The monomer–dimer gas on a three-dimensional net with coordination 3, 4 and 7

The infinite net has sites A, B and C in each cell (r₁,r₂,r₃). The bonds are A–B, A–B(−1,0,0), A–B(0,−1,0), B–C, B–C(−1,0,0), B–C(0,−1,0), B–C(0,0,−1) and their translates, where a bare letter means cell 0. Dimers cover bonds, no two sharing a site, with activity z = 1. Bound the pressure p = lim (ln Z)/N per site.

Bounds are rounded outwards (lower ones down, upper ones up). Gaps and percentages come from the printed numbers.

By Heilmann–Lieb the matching polynomial's roots are real, with squares x ≤ 4(7 − 1) = 24. So p is the mean of g(x) = ½ ln(1 + x), whose derivatives alternate in sign. By Godsil, ⟨xᵏ⟩ counts closed walks of length 2k on the tree of self-avoiding paths.

From A, the paths of 1, 2, … steps number 3, 18, 48, 282, 696, and the closed walks of 2, 4, … steps 3, 3² + 3×6 = 27, 3³ + 2×3×18 + 3×6² + 48 = 291, then 3465 and 43845.
From B, the paths of 1, 2, … steps number 7, 18, 108, 264, 1566, and the closed walks of 2, 4, … steps 7, 7² + 3×2 + 4×3 = 67, 7³ + 2×7×18 + 3×2² + 4×3² + 108 = 751, then 9175 and 118177.
From C, the paths of 1, 2, … steps number 4, 24, 60, 354, 870, and the closed walks of 2, 4, … steps 4, 4² + 4×6 = 40, 4³ + 2×4×24 + 4×6² + 60 = 460, then 5710 and 74332.
With three rings of 4 bonds per cell, the mean first departs from that on the tree of all non-reversing paths at k = 4: 18374/3 − 8×3/3 = 18350/3.

For k = 0, 1, …, the moments mₖ = ⟨xᵏ⟩ begin 1, 14/3, 134/3, 1502/3, 18350/3, 236354/3, 3154658/3, 43197602/3. The means of (24 − x)xᵏ begin 58/3, 202/3, 1714/3, 17698/3, 204046/3, 2517838/3.

A Gauss, Radau or Lobatto rule replaces the spectrum by a few weighted nodes with the same moments up to order K, fixing none, one or both ends of x's range as nodes. The others are the roots of a polynomial that is orthogonal under the weight which vanishes at those ends. The rule integrates a Hermite interpolant of g, whose remainder has one sign, so rules with a node at 0 give lower bounds and the others upper bounds.
K = 1: Lobatto gives (29/36) g(0) + (7/36) g(24), so p ≥ 0.312.
   Gauss gives g(14/3), so p ≤ 0.868.
K = 2: Radau gives (103/201) g(0) + (98/201) g(67/7), so p ≥ 0.574.
   Radau gives 0.9423 g(101/29) + (103/1785) g(24) ≈ 0.707 + 0.093, so p ≤ 0.800.
K = 3: Lobatto gives (407/857) g(0) + 0.5115 g(857/101) + (64/4701) g(24) ≈ 0 + 0.575 + 0.022, so p ≥ 0.597.
   Gauss, from the roots of 103x² − 1315x + 1536, gives 0.6689 g(1.301) + 0.3311 g(11.47) ≈ 0.279 + 0.418, so p ≤ 0.697.
K = 4: Radau, from the roots of 64x² − 1159x + 4227, gives (559/1409) g(0) + 0.4013 g(5.062) + 0.2020 g(13.05) ≈ 0 + 0.3616 + 0.2669, so p ≥ 0.628.
   Radau, from the roots of 407x² − 4724x + 4425, gives 0.62527 g(1.0277) + 0.37027 g(10.579) + 0.004455 g(24) ≈ 0.2210 + 0.4534 + 0.0072, so p ≤ 0.682.
K = 5: Lobatto, from the roots of 5310x² − 90691x + 304297, gives 0.3848 g(0) + 0.38325 g(4.5875) + 0.2310 g(12.49) + 0.0009739 g(24) ≈ 0 + 0.3297 + 0.3005 + 0.0016, so p ≥ 0.631.
   Gauss, from the roots of 10062x³ − 210107x² + 1020641x − 415920, gives 0.49914 g(0.44793) + 0.347321 g(6.73852) + 0.15354 g(13.695) ≈ 0.09237 + 0.35535 + 0.20632, so p ≤ 0.655.
K = 6: Radau, from the roots of 34660x³ − 921546x² + 7097821x − 14496923, gives 0.35753 g(0) + 0.29181 g(3.238) + 0.24503 g(9.005) + 0.10563 g(14.35) ≈ 0 + 0.211 + 0.282 + 0.144, so p ≥ 0.637.
   Radau, from the roots of 3512910x³ − 69580206x² + 312531877x − 104180125, gives 0.4771 g(0.3620) + 0.3451 g(6.173) + 0.1775 g(13.27) + 0.0003264 g(24) ≈ 0.074 + 0.340 + 0.236 + 0.001, so p ≤ 0.651.

Gaps are relative to the last row's midpoint, p ≈ 0.639, and some odd K are skipped.
K | p ≥ | p ≤ | gap/p
6 | 0.637 | 0.651 | 2.2%
7 | 0.6377 | 0.6429 | 0.81%
8 | 0.6387 | 0.6419 | 0.50%
10 | 0.63907 | 0.63980 | 0.11%
12 | 0.63915 | 0.63932 | 0.027%
These rules and 12 exact moments took 2 s. The Mayer series begins 7/3 − 67/6 + 751/9 − 9175/12 ≈ −690.0, with growing terms. At K = 8, knowing only x ≤ 48 gives p ≤ 0.6424, and having no ceiling p ≤ 0.6429, which multiply the gap by 1.2 and 1.3.

The covered share of the sites is ρ = ⟨zx/(1 + zx)⟩. Its derivatives in x alternate too, and the rules without the top node are Padé approximants. These are the first few.
ρ ≤ 14z/(3 + 14z) ≤ 0.8236
ρ ≥ 98z/(21 + 201z) ≥ 0.4414
ρ ≤ (1442z + 4608z²)/(309 + 3945z + 4608z²) ≤ 0.6827
ρ ≥ (896z + 7650z²)/(192 + 3477z + 12681z²) ≥ 0.5226
ρ ≤ (140868z + 1593190z² + 1247760z³)/(30186 + 630321z + 3061923z² + 1247760z³) ≤ 0.6000
K = 12 gives 0.5488 ≤ ρ ≤ 0.5499. The Bethe approximation, which ignores rings, gives p ≈ 0.63881, and that lies 0.053% of p below the lower bound.